Bottom of the lowest band, from local energies, in a tetragonal lattice with space group P4̄m2

A particle in the infinite continuum has H = −∇² + V, where

V = 0.3 C₁ + 0.1 C₂ + 0.1 C₃
C₁ = cos z
C₂ = cos x + cos y
C₃ = cos x sin z − cos y sin z

The coordinates are the phases bᵢ·r of the cell's reciprocal basis, so ∇² = ∂x² + ∂y² + 0.25∂z², with energies in units of ħ²b₁²/2m. Reciprocal vectors G = (h, j, l) have integer entries, and |G|² = h² + j² + 0.25l². Bound the least energy E₀, which is measured from V's mean.

Bounds are rounded outwards (lower ones down, upper ones up). Percentages come from the printed numbers.

Term by term V ≥ −(0.3×1 + 0.1×2 + 0.1×2) = −0.7, and subdividing the cell proves V ≥ v = −0.501. To improve on E₀ ≥ −0.501, write H = (∇ + ∇S)†·(∇ + ∇S) + ε, with S real and periodic. Here ε = V + ∇²S − |∇S|² is the local energy of exp(−S). The first term is nonnegative and annihilates exp(−S), so min ε ≤ E₀ ≤ max ε (Barta).

Build S from C₁, C₂ and C₃. Each symmetrized wave C below has −∇²C = tC, so its coefficient in ∇Cᵢ·∇Cⱼ is that in CᵢCⱼ times (tᵢ + tⱼ − t)/2.

wave | t | size at most
C₁ | 0.25 | 1
C₂ | 1 | 2
C₃ | 1.25 | 2
C₄ = cos 2z | 1 | 1
C₅ = cos x cos z + cos y cos z | 1.25 | 2
C₆ = cos x cos y | 2 | 1
C₇ = cos x sin 2z − cos y sin 2z | 2 | 2
C₈ = cos x cos y cos 2z | 3 | 1
C₉ = cos 2x + cos 2y | 4 | 2
C₁₀ = cos 2x sin z − cos 2y sin z | 4.25 | 2
C₁₁ = cos 2x cos 2z + cos 2y cos 2z | 5 | 2

C₁² = 1/2 + (1/2) C₄, so |∇C₁|² = 1/8 − (1/8) C₄
C₁C₂ = C₅, so ∇C₁·∇C₂ = 0
C₁C₃ = (1/2) C₇, so ∇C₁·∇C₃ = −(1/8) C₇
C₂² = 1 + 2 C₆ + (1/2) C₉, so |∇C₂|² = 1 − (1/2) C₉
C₂C₃ = (1/2) C₁₀, so ∇C₂·∇C₃ = −(1/2) C₁₀
C₃² = 1/2 − (1/2) C₄ − C₆ + C₈ + (1/4) C₉ − (1/4) C₁₁, so |∇C₃|² = 5/8 − (3/8) C₄ − (1/4) C₆ − (1/4) C₈ − (3/16) C₉ + (5/16) C₁₁

For S = s₁C₁ + s₂C₂ + s₃C₃, ε has mean −0.125 s₁² − s₂² − 0.625 s₃², and its terms include C₁ times 0.3 − 0.25 s₁, C₂ times 0.1 − s₂ and C₃ times 0.1 − 1.25 s₃.

The coefficients 1.2, 0.1 and 0.08 would make ∇²S cancel V. Tuned for a term-by-term estimate, S = 0.42 C₁ + 0.1 C₂ + 0.08 C₃ gives
ε = −0.03605 + 0.195 C₁ + 0.02445 C₄ + 0.0016 C₆ + 0.0084 C₇ + 0.0016 C₈ + 0.0062 C₉ + 0.008 C₁₀ − 0.002 C₁₁.
The waves add up to at most 0.2719 in size, so E₀ ≥ −0.308.

Tuned for the true minimum, S = 0.62 C₁ + 0.095 C₂ + 0.064 C₃ gives
ε = −0.059635 + 0.145 C₁ + 0.005 C₂ + 0.02 C₃ + 0.049586 C₄ + 0.001024 C₆ + 0.00992 C₇ + 0.001024 C₈ + 0.0052805 C₉ + 0.00608 C₁₀ − 0.00128 C₁₁.
Subdivision proves −0.174 ≤ ε ≤ 0.16 everywhere.

Since min ε is concave in S, it can be maximized numerically, and then proved by subdivision. The listed waves join S in order of their terms' sizes in the last ε above. The shortfall is measured from the upper end of −0.139093 ≤ E₀ ≤ −0.139092, which Ritz's method and a Schur complement give in 745 fully symmetric functions (the ground state is positive, so it has that symmetry).

waves in S | rounded coefficients of C₁, C₂, C₃ | E₀ ≥ | relative shortfall | time
C₁, C₂ and C₃ | 0.63, 0.095, 0.064 | −0.174 | 25% | 0.1 s
+ C₄, C₇ | 0.81, 0.095, 0.072 | −0.157 | 13% | 0.3 s
+ C₉, C₁₀, C₁₁ | 0.82, 0.099, 0.075 | −0.1478 | 6.3% | 1.2 s
+ C₅, C₆, C₈ | 0.81, 0.099, 0.075 | −0.1471 | 5.8% | 1.3 s
+ 11 more from the previous row's ε | 0.93, 0.099, 0.078 | −0.1409 | 1.3% | 0.98 s
+ 22 more from the previous row's ε | 0.97, 0.099, 0.078 | −0.13954 | 0.32% | 2.1 s

Second-order perturbation theory gives −0.3²×(1/2)/0.25 − 0.1²×1/1 − 0.1²×(1/2)/1.25 ≈ −0.1940, which is provably too low, by about 39% of |E₀|.

Scale V by λ, and compare the first row's bound and relative shortfall with those of the Schur complement on the 6 functions of least t, which lowers λV among the rest to a floor proved afresh for each λ. Barta's bounds use the unrounded coefficients.

λ | E₀ at most | floor of λV | rounded coefficients in S | Barta | Schur
0.25 | −0.01170468 | −0.126 | 0.25, 0.025, 0.019 | −0.0201 (72%) | −0.01170501 (0.0028%)
1 | −0.139092 | −0.501 | 0.63, 0.095, 0.064 | −0.174 (25%) | −0.13929 (0.14%)
4 | −0.996 | −2.01 | 1.4, 0.30, 0.16 | −1.106 (11%) | −1.069 (7.3%)
16 | −5.62 | −8.01 | 2.9, 0.75, 0.33 | −5.86 (4.3%) | −7.85 (40%)

Barta's bound is the higher only at λ = 16.